Extinction rate of a population with one-way infection, hopping and drift

Each site of an infinite chain is empty (0) or holds a particle (1). Strings of adjacent sites change as follows:
1 → 0 at rate 1
10 → 11 at rate 0.5
10 → 01 and 01 → 10 at rate 1 each
01 → 10 at rate 2
Bound the gap α above the empty state: the supremum of the rates at which the mean particle number decays exponentially from every finite start.

Bounds are rounded outwards (lower ones down, upper ones up). Percentages come from the printed bounds.

Let [w] count the occurrences of a pattern w, with * for any site, and let a prime denote the expected rate of change. Empty sites can be eliminated, as in [10] = [1] − [11]. Then
[1]′ = −0.5[1] − 0.5[11]
[11]′ = 0.5[1] − 6.5[11] + 4.5[1*1] − 0.5[111]
[1*1]′ = 4.5[11] − 10[1*1] − 0.5[111] + 4.5[1**1] − 2[1*11] + 1.5[11*1]
[111]′ = 0.5[11] + 0.5[1*1] − 8[111] + 1.5[1*11] + 3[11*1] − 0.5[1111]

Lower bounds. These equations need not close. It is enough to find a combination F, at least a multiple of the particle number, with F′ ≤ −γF in every finite configuration; then α ≥ γ.
- F = [1] has F′ = −0.5[1] − 0.5[11]. On the configurations 1, 11, 101, 111, 1001, 1011, 1101, 1111, −F′/F is 0.50, 0.75, 0.50, 0.83, 0.50, 0.67, 0.67, 0.88. In general −F′ − 0.5F = 0.5[11] ≥ 0, so α ≥ 0.5.
- F = 12[1] − [11] = 11[1] + [01] has F′ = −6.5[1] + 0.5[11] − 4.5[1*1] + 0.5[111]. On the configurations 1, 11, 101, 111, 1001, 1011, 1101, 1111, −F′/F is 0.54, 0.54, 0.73, 0.66, 0.54, 0.67, 0.67, 0.72. In general −F′ − 0.54F = 0.02[1] + 0.04[11] + 4.5[101] + 4[111] ≥ 0, so α ≥ 0.54.
- F = 100[1] − 13[11] − 6[1*1] + [111] = 82[1] + 12[01] + 6[001] + 5[011] has F′ = −56.5[1] + 8[11] + 2[1*1] + 1.5[111] − 27[1**1] + 13.5[1*11] − 6[11*1] − 0.5[1111]. On the configurations 1, 11, 101, 111, 1001, 1011, 1101, 1111, −F′/F is 0.57, 0.56, 0.57, 0.56, 0.70, 0.62, 0.69, 0.61. In general −F′ − 0.55F = 0.275[1] + 1.225[01] + 1.3[101] + 0.375[0110] + 27[1001] + 13.5[1011] + 33[1101] + 19.625[1111] ≥ 0, so α ≥ 0.55.

Upper bounds. Ending the process once its particles span more than 3 sites only speeds the decay. The shapes 1, 11, 101, 111 then have the generator G = [[−1.5,0.5,0,0], [2,−6.5,4,0.5], [2,4,−11,0.5], [0,2,1,−7.5]]. The vector f = (4, 3, 2, 1) has −Gf = (4.5, 3, 1.5, −0.5) ≤ 1.13f, so α ≤ 1.13. Widths 2, 4, 6, 9, 12 with f optimized give 1.31, 0.945, 0.766, 0.653, 0.612 (the last in 4 s).

An F with F′ ≥ −γF likewise gives α ≤ γ. Linear programs over the patterns up to each length, verified in integers, give:
length | α ≥ | α ≤ | seconds
1 | 0.500 | 1.00 | 0.2
2 | 0.541 | 0.911 | 0.2
3 | 0.564 | 0.791 | 0.2
4 | 0.575 | 0.716 | 0.2
5 | 0.581 | 0.669 | 0.3
6 | 0.583 | 0.641 | 0.4
8 | 0.585 | 0.611 | 5

So 0.585 ≤ α ≤ 0.611, a width of 4.3% of the upper bound. Counts of single sites reach 82% of the upper bound.